Li₃H⁹⁺ as a rhombus: a lower bound from the local energy of a combination of Slater functions

An electron moves around these fixed nuclei, with positions (x, y, z) in bohr:
  1: charge 1 at (0.573, 0, 0)
  2: charge 3 at (−0.297, 0, 0)
  3: charge 3 at (0.138, 0.25, 0)
  4: charge 3 at (0.138, −0.25, 0)
E is the ground-state energy. In atomic units, without the constant repulsion between the nuclei, H = −∇²/2 + V, where V is the sum over the nuclei of −(charge)/(distance from the nucleus). Write Δ for ∇².
A variational calculation with many Gaussians gives E ≈ −20.104 (computed). The task is to prove a lower bound without a basis set.

Terms that are alike share a coefficient, and are written as sums:
  Σ is over all the nuclei
  Σ_A is over nucleus 1
  Σ_B is over nucleus 2
  Σ_C is over nuclei 3 and 4
  Σ_K is over the pairs (1, 3) and (1, 4), 0.50 apart
  Σ_L is over the pairs (2, 3) and (2, 4), 0.50 apart
  Σ_M is over the pair (3, 4), 0.50 apart
  Σ_T is over the triple (1, 3, 4)
  Σ_U is over the triple (2, 3, 4)
Inside a sum, a, b and d are the electron's distances from the first, second and third nucleus. So |∇a| = 1 and Δa = 2/a, and c = ∇a·∇b is the cosine of the angle between the directions to the two nuclei. Also r² = x² + y² + z².

For a positive function P, which may have cusps but no kink across a surface, the local energy of φ = P is
  W = Hφ/φ = V − ΔP/(2P).
For any state ψ, integration by parts gives ⟨ψ|H − W|ψ⟩ = ∫|∇ψ − ψ∇φ/φ|²/2 ≥ 0, so E ≥ inf W (Barta's inequality). If P is a linear combination of fixed functions, W ≥ a given bound is one linear constraint on the coefficients for each point, so the best bound comes from linear programs, and needs no integrals. Only a few constraints are active. Adding a multiple of f to P changes W at the rate ((V − W)f − Δf/2)/P. The sum of these rates, weighted by the active constraints' Lagrange multipliers, is the rate at which the best bound starts to change, so it gives the coefficient's sign. The exception is an f that outgrows P far away, as a negative coefficient would then make P negative. Limits are for ε → 0⁺. Where W diverges, the constraint is that its leading coefficient is not negative, and the rates are those of that coefficient. The rates use the printed coefficients. Multipliers and optimized values are only computed. The multipliers add up to 1, apart from those where W diverges, and negligible ones are left out. “Proved” means that P > 0 and W ≥ the bound were verified for all configurations by interval arithmetic on boxes, with 1/r as a coordinate far away, and with each pole bounded through its coefficient. Proved bounds are rounded down, and the gaps and their percentages come from the bounds and E as printed.

Far away, W tends to −k²/2 if P falls off as exp(−kr), so the bound can only approach E if k ≤ √(−2E) ≈ 6.34. Start with equal orbitals on all the nuclei, P = Σ(exp(−5.9a)). At a nucleus, W has a pole with coefficient 5.9/P minus the charge. For one nucleus of each kind:
  nucleus 1: P ≈ 1.110, coefficient 4.315
  nucleus 2: P ≈ 1.110, coefficient 2.315
  nucleus 3: P ≈ 1.156, coefficient 2.104
No pole is negative, and E ≥ −30.5 is proved, which leaves a gap of 10 to the computed E. W is lowest at (0.01, 0, 0), 0.28 from nuclei 3 and 4, which is constraint (1).

Each new term comes from a scan of simple ones, with exponents and constants sized from the variational calculation. Every candidate in turn is added, with all the coefficients roughly optimized, and is set aside if that fails or makes them very large. One of the rest is picked by how close its bound comes to the computed E, with a penalty for a long formula. The other candidates shown are sampled afterwards, favouring those that gain, but leaving out any that beat it or nearly tie. Pairs of the candidates shown are tried too, though some may be skipped. A pair is kept only if it looks clearly better than those tried that include the term picked and have no tiny coefficient. The search also tries dropping a term that it added earlier. These tries are reported only when they are adopted.

Round 1. About 120 candidates are tried for a term βf, including these:
  f = Σ_M((a − b) exp(−5.9a) + (b − a) exp(−5.9b)), Δf = Σ_M((2/a − 11.8(a − b)/a − 2/b + 11.8(c − 1) + 34.81(a − b)) exp(−5.9a) + (−2/a + 2/b − 11.8(b − a)/b + 11.8(c − 1) + 34.81(b − a)) exp(−5.9b)).
  f = exp(−5.9√(0.1 + r²)), Δf = (34.81r²/(0.1 + r²) + 5.9r²/((0.1 + r²)√(0.1 + r²)) − 17.7/√(0.1 + r²)) exp(−5.9√(0.1 + r²)).
  f = Σ_K(ab exp(−5a − 5b)), Δf = Σ_K((2a/b + 2b/a − 10a(2 + c) − 10b(2 + c) + 2c + 50ab(1 + c)) exp(−5a − 5b)).
  f = Σ_U((a + b + d) exp(−2a − 2b − 2d)).
  f = Σ_K(exp(−5.9a)/(1 + b)), Δf = Σ_K((−11.8/(a(1 + b)) + 34.81/(1 + b) − 2/(b(1 + b)²) + 11.8c/(1 + b)² + 2/(1 + b)³) exp(−5.9a)).
  f = x² exp(−5.9√(0.3 + r²))/(0.3 + r²), Δf = (2/(0.3 + r²) − 41.3x²/((0.3 + r²)√(0.3 + r²)) − 14x²/(0.3 + r²)² + 34.81r²x²/(0.3 + r²)² + 29.5r²x²/((0.3 + r²)²√(0.3 + r²)) + 8r²x²/(0.3 + r²)³) exp(−5.9√(0.3 + r²)).
  f = Σ_K((b − a) exp(−5.9b)), Δf = Σ_K((−2/a + 2/b − 11.8(b − a)/b + 11.8(c − 1) + 34.81(b − a)) exp(−5.9b)).
With all the coefficients optimized again:
  f | rate at (1) | best β | bound
  Σ_M((a − b) exp(−5.9a) + (b − a) exp(−5.9b)) | 6.1 | 0.98 | −25.8
  exp(−5.9√(0.1 + r²)) | 6.8 | 6.4 | −24.0
  Σ_K(ab exp(−5a − 5b)) | 0.064 | 51 | −29.0
  Σ_U((a + b + d) exp(−2a − 2b − 2d)) | 1.7 | 7.1 | −26.4
  Σ_K(exp(−5.9a)/(1 + b)) | −0.90 | −0.58 | −29.9
  x² exp(−5.9√(0.3 + r²))/(0.3 + r²) | −0.23 | −4.5 | −29.5
  Σ_K((b − a) exp(−5.9b)) | 0.72 | 0.99 | −29.6
Keep exp(−5.9√(0.1 + r²)), so that P = Σ(exp(−5.9a)) + β exp(−5.9√(0.1 + r²)).
With β = 6, E ≥ −24 is proved, which leaves a gap of 3.9.
At the optimum, the active constraint is:
  (1) (0.28, 0.14, 0), 0.18 from nucleus 3: multiplier 1

Round 2. About 120 candidates are tried for a term γf, including these:
  f = Σ_T(exp(−2a − 2b − 2d)).
  f = Σ_K(exp(−2.95a − 5.9b)), Δf = Σ_K((−5.9/a − 11.8/b + 8.7025(5 + 4c)) exp(−2.95a − 5.9b)).
  f = Σ_M(b exp(−5.9a) + a exp(−5.9b)), Δf = Σ_M((2/b − 11.8b/a + 34.81b − 11.8c) exp(−5.9a) + (2/a − 11.8a/b + 34.81a − 11.8c) exp(−5.9b)). It outgrows P far away, so γ ≥ 0.
  f = Σ_K(exp(−5.9a)/(0.3 + b)), Δf = Σ_K((−11.8/(a(0.3 + b)) + 34.81/(0.3 + b) − 2/(b(0.3 + b)²) + 11.8c/(0.3 + b)² + 2/(0.3 + b)³) exp(−5.9a)).
  f = Σ_K(exp(−2.95a − 2.95b)), Δf = Σ_K((−5.9/a − 5.9/b + 17.405(1 + c)) exp(−2.95a − 2.95b)).
  f = Σ_K((a − b) exp(−5.9a)), Δf = Σ_K((2/a − 11.8(a − b)/a − 2/b + 11.8(c − 1) + 34.81(a − b)) exp(−5.9a)).
With all the coefficients optimized again:
  f | rate at (1) | best γ | bound
  Σ_T(exp(−2a − 2b − 2d)) | 1.9 | 1.1 | −22.3
  Σ_K(exp(−2.95a − 5.9b)) | 3.4 | 0.80 | −22.4
  Σ_M(b exp(−5.9a) + a exp(−5.9b)) | −1.2 | no gain (meaning under about 1% of what is left to gain)
  Σ_K(exp(−5.9a)/(0.3 + b)) | 2.2 | 0.17 | −23.8
  Σ_K(exp(−2.95a − 2.95b)) | 3.6 | 0.80 | −22.8
  Σ_K((a − b) exp(−5.9a)) | 2.6 | 0.68 | −22.6
Keep Σ_T(exp(−2a − 2b − 2d)), so that P = Σ(exp(−5.9a)) + β exp(−5.9√(0.1 + r²)) + γ Σ_T(exp(−2a − 2b − 2d)).
With γ = 1.1 and β = 4.7, E ≥ −22.3 is proved, which leaves a gap of 2.2.
At the optimum, the active constraints are:
  (1) (−0.09, 0.29, 0), 0.23 from nucleus 3: multiplier 0.6
  (2) (0.19, 0.13, 0), 0.13 from nucleus 3: multiplier 0.22
  (3) (0.093, 0.163, 0), 0.098 from nucleus 3: multiplier 0.18

Round 3. So far k = 5.9. Try other values in P = Σ(exp(−ka)) + β exp(−k√(0.1 + r²)) + γ Σ_T(exp(−ka/3 − kb/3 − kd/3)), with k/3 rounded up to two digits, optimizing the coefficients for each:
  k = 4.5: −25.91
  k = 5: −24.36
  k = 5.5: −22.93
  k = 5.9: −22.26
  k = 6.3: −22.56
So k stays at 5.9.

Round 4. About 120 candidates are tried for a term δf, including these:
  f = Σ_L(exp(−2.95a − 2.95b)/(a + b)), Δf = Σ_L((−5.9/(a(a + b)) − 5.9/(b(a + b)) + 17.405(1 + c)/(a + b) − 2/(a(a + b)²) − 2/(b(a + b)²) + 11.8(1 + c)/(a + b)² + 4(1 + c)/(a + b)³) exp(−2.95a − 2.95b)).
  f = Σ_K(exp(−5.9a − 2.95b)), Δf = Σ_K((−11.8/a − 5.9/b + 8.7025(5 + 4c)) exp(−5.9a − 2.95b)).
  f = Σ_A(exp(−5.9a)), Δf = Σ_A((34.81 − 11.8/a) exp(−5.9a)).
  f = Σ_M(exp(−5.9a − 2.95b) + exp(−2.95a − 5.9b)), Δf = Σ_M((−11.8/a − 5.9/b + 8.7025(5 + 4c)) exp(−5.9a − 2.95b) + (−5.9/a − 11.8/b + 8.7025(5 + 4c)) exp(−2.95a − 5.9b)).
  f = Σ_L(b exp(−5.9a)), Δf = Σ_L((2/b − 11.8b/a + 34.81b − 11.8c) exp(−5.9a)). It outgrows P far away, so δ ≥ 0.
  f = Σ_B(exp(−10a)), Δf = Σ_B((100 − 20/a) exp(−10a)).
  f = x exp(−5.9√(0.1 + r²))/(0.1 + r²), Δf = (−29.5x/((0.1 + r²)√(0.1 + r²)) − 10x/(0.1 + r²)² + 34.81r²x/(0.1 + r²)² + 29.5r²x/((0.1 + r²)²√(0.1 + r²)) + 8r²x/(0.1 + r²)³) exp(−5.9√(0.1 + r²)).
With all the coefficients optimized again:
  f | rates at (1), (2), (3) | weighted sum | best δ | bound
  Σ_L(exp(−2.95a − 2.95b)/(a + b)) | 3.8, −1.4, 6.6 | 3.2 | 0.14 | −22.13
  Σ_K(exp(−5.9a − 2.95b)) | −0.28, 0.035, −0.54 | −0.26 | −0.62 | −22.17
  Σ_A(exp(−5.9a)) | −0.25, −1.3, −1.0 | −0.62 | −0.95 | −21.74
  Σ_M(exp(−5.9a − 2.95b) + exp(−2.95a − 5.9b)) | −0.61, 3.9, 4.5 | 1.3 | 0.16 | −22.18
  Σ_L(b exp(−5.9a)) | −1.6, −0.71, −1.7 | −1.4 | no gain
  Σ_B(exp(−10a)) | −0.94, −0.23, −0.51 | −0.71 | −0.057 | −22.22
  x exp(−5.9√(0.1 + r²))/(0.1 + r²) | −0.83, 2.3, 1.6 | 0.30 | no gain
Keep Σ_A(exp(−5.9a)), so that P = Σ(exp(−5.9a)) + β exp(−5.9√(0.1 + r²)) + γ Σ_T(exp(−2a − 2b − 2d)) + δ Σ_A(exp(−5.9a)).
With δ = −0.9, γ = 0.7 and β = 5.4, E ≥ −21.78 is proved, which leaves a gap of 1.7.

Round 5. About 120 candidates are tried for a term ηf, including these:
  f = Σ_M(exp(−2.95a − 2.95b)/(a + b)), Δf = Σ_M((−5.9/(a(a + b)) − 5.9/(b(a + b)) + 17.405(1 + c)/(a + b) − 2/(a(a + b)²) − 2/(b(a + b)²) + 11.8(1 + c)/(a + b)² + 4(1 + c)/(a + b)³) exp(−2.95a − 2.95b)).
  f = Σ_K((a + b) exp(−2.95a − 2.95b)), Δf = Σ_K((2/a − 5.9(a + b)/a + 2/b − 5.9(a + b)/b − 11.8(1 + c) + 17.405(1 + c)(a + b)) exp(−2.95a − 2.95b)). It outgrows P far away, so η ≥ 0.
  f = Σ_L(exp(−2.95a − 2.95b)), Δf = Σ_L((−5.9/a − 5.9/b + 17.405(1 + c)) exp(−2.95a − 2.95b)).
  f = Σ_L(exp(−5a − 5b)), Δf = Σ_L((−10/a − 10/b + 50 + 50c) exp(−5a − 5b)).
With all the coefficients optimized again:
  f | best η | bound
  Σ_M(exp(−2.95a − 2.95b)/(a + b)) | no gain
  Σ_K((a + b) exp(−2.95a − 2.95b)) | no gain
  Σ_L(exp(−2.95a − 2.95b)) | 0.81 | −21.23
  Σ_L(exp(−5a − 5b)) | 0.33 | −21.67
Keep Σ_L(exp(−2.95a − 2.95b)), so that P = Σ(exp(−5.9a)) + β exp(−5.9√(0.1 + r²)) + γ Σ_T(exp(−2a − 2b − 2d)) + δ Σ_A(exp(−5.9a)) + η Σ_L(exp(−2.95a − 2.95b)).
With η = 0.8, δ = −0.99, γ = 1.6 and β = 4.7, E ≥ −21.25 is proved, which leaves a gap of 1.1.

Round 6. About 120 candidates are tried for a term ζf, including these:
  f = r² exp(−5.9√(0.1 + r²)), Δf = (6 + 34.81r⁴/(0.1 + r²) + 5.9r⁴/((0.1 + r²)√(0.1 + r²)) − 41.3r²/√(0.1 + r²)) exp(−5.9√(0.1 + r²)). It outgrows P far away, so ζ ≥ 0.
  f = z² exp(−5.9√(0.1 + r²))/(0.1 + r²), Δf = (2/(0.1 + r²) − 41.3z²/((0.1 + r²)√(0.1 + r²)) − 14z²/(0.1 + r²)² + 34.81r²z²/(0.1 + r²)² + 29.5r²z²/((0.1 + r²)²√(0.1 + r²)) + 8r²z²/(0.1 + r²)³) exp(−5.9√(0.1 + r²)).
  f = Σ_B(exp(−10a)).
  f = Σ_K(exp(−1.18a − 4.72b)), Δf = Σ_K((−2.36/a − 9.44/b + 1.3924(17 + 8c)) exp(−1.18a − 4.72b)).
  f = Σ_C(exp(−5.9a)/(0.3 + a)), Δf = Σ_C((−11.8/(a(0.3 + a)) + 34.81/(0.3 + a) − 2/(a(0.3 + a)²) + 11.8/(0.3 + a)² + 2/(0.3 + a)³) exp(−5.9a)).
With all the coefficients optimized again:
  f | best ζ | bound
  r² exp(−5.9√(0.1 + r²)) | 0.79 | −21.21
  z² exp(−5.9√(0.1 + r²))/(0.1 + r²) | no gain
  Σ_B(exp(−10a)) | −0.17 | −21.18
  Σ_K(exp(−1.18a − 4.72b)) | 1.1 | −21.03
  Σ_C(exp(−5.9a)/(0.3 + a)) | −0.046 | −21.17
Keep Σ_K(exp(−1.18a − 4.72b)), so that P = Σ(exp(−5.9a)) + β exp(−5.9√(0.1 + r²)) + γ Σ_T(exp(−2a − 2b − 2d)) + δ Σ_A(exp(−5.9a)) + η Σ_L(exp(−2.95a − 2.95b)) + ζ Σ_K(exp(−1.18a − 4.72b)).
With ζ = 1, η = 1.5, δ = −0.97, γ = 1.4 and β = 6.6, E ≥ −21.06 is proved, which leaves a gap of 0.96.

So far, P = Σ(exp(−5.9a)) + 6.6 exp(−5.9√(0.1 + r²)) + 1.4 Σ_T(exp(−2a − 2b − 2d)) − 0.97 Σ_A(exp(−5.9a)) + 1.5 Σ_L(exp(−2.95a − 2.95b)) + Σ_K(exp(−1.18a − 4.72b))
gives E ≥ −21.06. The gap is 4.8% of the binding energy, −E.

The search went further. Those steps are left out, as each gained little or was not proved, but they did lead to a better bound. The best one proved is E ≥ −20.93, which leaves a gap of 0.83, and comes from
  P = Σ(exp(−5.9a)) + 5.6 exp(−5.9√(0.1 + r²)) + 1.7 Σ_T(exp(−2a − 2b − 2d)) − 0.98 Σ_A(exp(−5.9a)) + 1.5 Σ_L(exp(−2.95a − 2.95b)) + 0.8 Σ_K(exp(−1.18a − 4.72b)) + 0.7 Σ_L((b² − a²) exp(−10b)).